The 3sσ level of OH⁸⁺ at R = 0.5 bohr

An electron in ℝ³ has H = −½Δ − 8/r_A − 1/r_B in atomic units, with A and B fixed 0.5 apart. In ξ = (r_A+r_B)/0.5 and η = (r_B−r_A)/0.5, 3sσ has axial angular momentum m = 0, 2 nodes in ξ and no node in η. We enclose the 3sσ eigenvalue E.

Bounds are rounded outwards (lower ones down, upper ones up). Gaps and percentages come from the printed numbers, unless stated otherwise.

At R = 0 the level is the 3s state of charge 9, at −9/2. At large R, 3sσ becomes A's n = 3 parabolic state with n₁ = 2, n₂ = 0, at −32/9.

With E = −8p², 2r_Ar_B(H−E) splits into
X = −∂(ξ²−1)∂ + p²(ξ²−1) − 4.5ξ on ξ > 1 and Y = −∂(1−η²)∂ + p²(1−η²) − 3.5η on |η| < 1.
Let α be X's third eigenvalue, and β Y's lowest. Both grow with p, and they cancel at the p of 3sσ. So any p and λ with α ≥ λ ≥ −β prove E ≥ −8p², and the reverse inequalities prove the reverse.

For a lower bound take p = 0.725 and λ = 1.15, and put ν = 4.5/2p = 90/29 and x = 1.45(ξ−1). Expand in Laguerre functions, f = e^(−x/2) Σ cₖLₖ(x). X is the diagonal 2.9(k+1/2) − ν(ν−1) − 4.5, plus D†D with D = x d/dx + x/2 − 61/29. D†D is a sum of squares that link neighbouring k. Dropping the squares that reach k ≥ 4 can only lower X − 1.15. It leaves a diagonal tail ≥ 0.872 and this form, exact in the proof and rounded here:
−10.73c₀² − 7.828c₁² − 4.928c₂² − 2.028c₃² + (2.103c₀ + c₁)² + (1.103c₁ + 2c₂)² + (0.1034c₂ + 3c₃)².
Gaussian elimination, here and below on the exact form, gives the pivots −6.30 (c₀), −4.91 (c₁), 0.0750 (c₂), 5.69 (c₃). Each negative one counts an eigenvalue under λ, and with 2 negative pivots, α ≥ 1.15.

On series Σ (2l+1)uₗPₗ(η) of Legendre polynomials, Y + 1.15 has the form Σ [(2l+1)(l²+l−2.35)uₗ² + 3.5(l+1)(uₗ−uₗ₊₁)² + 0.525625(l+1)(l+2)(uₗ−uₗ₊₂)²/(2l+3)]. Dropping the squares that reach l ≥ 4 leaves a tail ≥ 17.65 and this symmetric 4×4 band matrix:
l | diagonal | to l+1 | to l+2 | pivot
0 | 1.500 | −3.5 | −0.3504 | 1.50
1 | 10.08 | −7 | −0.6308 | 1.92
2 | 36.10 | −10.5 | – | 4.13
3 | 78.68 | – | – | 37.1
With no negative pivot, β ≥ −1.15 and E ≥ −8(0.725)² ≥ −4.205.

For an upper bound keep every square, but set the coefficients with k ≥ 4 or l ≥ 4 to zero, which can only raise α and β. At p = 0.72, λ = 1.1 and ν = 25/8, X − 1.1 gives
−10.80c₀² − 7.921c₁² − 5.041c₂² − 2.161c₃² + (2.125c₀ + c₁)² + (1.125c₁ + 2c₂)² + (0.125c₂ + 3c₃)² + (−0.875c₃)²,
with pivots −6.29 (c₀), −4.94 (c₁), 0.000519 (c₂), −263 (c₃), so α < 1.1. Y + 1.1 gives Σ [(2l+1)(l²+l−2.4)uₗ² + 3.5(l+1)(uₗ−uₗ₊₁)² + 0.5184(l+1)(l+2)(uₗ−uₗ₊₂)²/(2l+3)], which is about −1.6 at (u₀, u₁, u₂, u₃) = (9, 4, 1, 0). So β < −1.1 and E < −4.147.

Keeping N Laguerre and L Legendre terms, and tuning p, gives these bounds on E. The spreads are the distances between the two bounds on α, and on β, at the true p.
N | L | α spread | β spread | lower | upper | gap/(−E) | time
0 | 0 | – | – | −8.77 | none | – | 7 ms
4 | 2 | 0.001 | 1 | −4.73 | −4.08 | 16% | 7 ms
4 | 4 | 0.001 | 0.007 | −4.1750 | −4.1708 | 0.10% | 6 ms
5 | 6 | 0.0003 | 2×10⁻⁶ | −4.17168 | −4.17154 | 0.0034% | 9 ms
6 | 6 | 6×10⁻⁵ | 2×10⁻⁶ | −4.171658 | −4.171628 | 0.00072% | 10 ms
8 | 6 | 4×10⁻⁶ | 2×10⁻⁶ | −4.1716504 | −4.1716474 | 7.2×10⁻⁵% | 8 ms
10 | 8 | 4×10⁻⁷ | 8×10⁻¹¹ | −4.17164883 | −4.17164863 | 4.8×10⁻⁶% | 8 ms
The first row, with no squares, solves 10p + 2.25/p − 5.0625/p² = 8. With long cuts but one whole group of squares omitted, the bound is −6.65 without D†D (59% too low), −5.24 without 3.5(1−η) (26% too low) and −4.31 without p²(1−η²) (3.3% too low).

Uncertified, the eigenfunctions of X and Y for 3sσ have ⟨ξ⟩ = 3.255, ⟨ξ²⟩ = 17.10, ⟨η⟩ = 0.634 and ⟨η²⟩ = 0.514. So ⟨1/r_A⟩ = 4(3.255 + 0.634)/(17.10 − 0.514) = 0.938, ⟨1/r_B⟩ = 4(3.255 − 0.634)/(17.10 − 0.514) = 0.632. Their unrounded values give ⟨−½Δ⟩ = 3.97 and, by the virial theorem, dE/dR = 0.41.

Changing the number of η nodes from 0, cuts that reach a gap of 0.01% before rounding give:
level | ξ, η nodes | p | N | L | E
3sσ | 2, 0 | 0.72 | 5 | 5 | [−4.1718, −4.1715]
4pσ | 2, 1 | 0.57 | 6 | 6 | [−2.5635, −2.5634]
5dσ | 2, 2 | 0.45 | 10 | 6 | [−1.6509, −1.6508]
6fσ | 2, 3 | 0.38 | 15 | 7 | [−1.1301, −1.1300]
7gσ | 2, 4 | 0.32 | 20 | 7 | [−0.82796, −0.82791]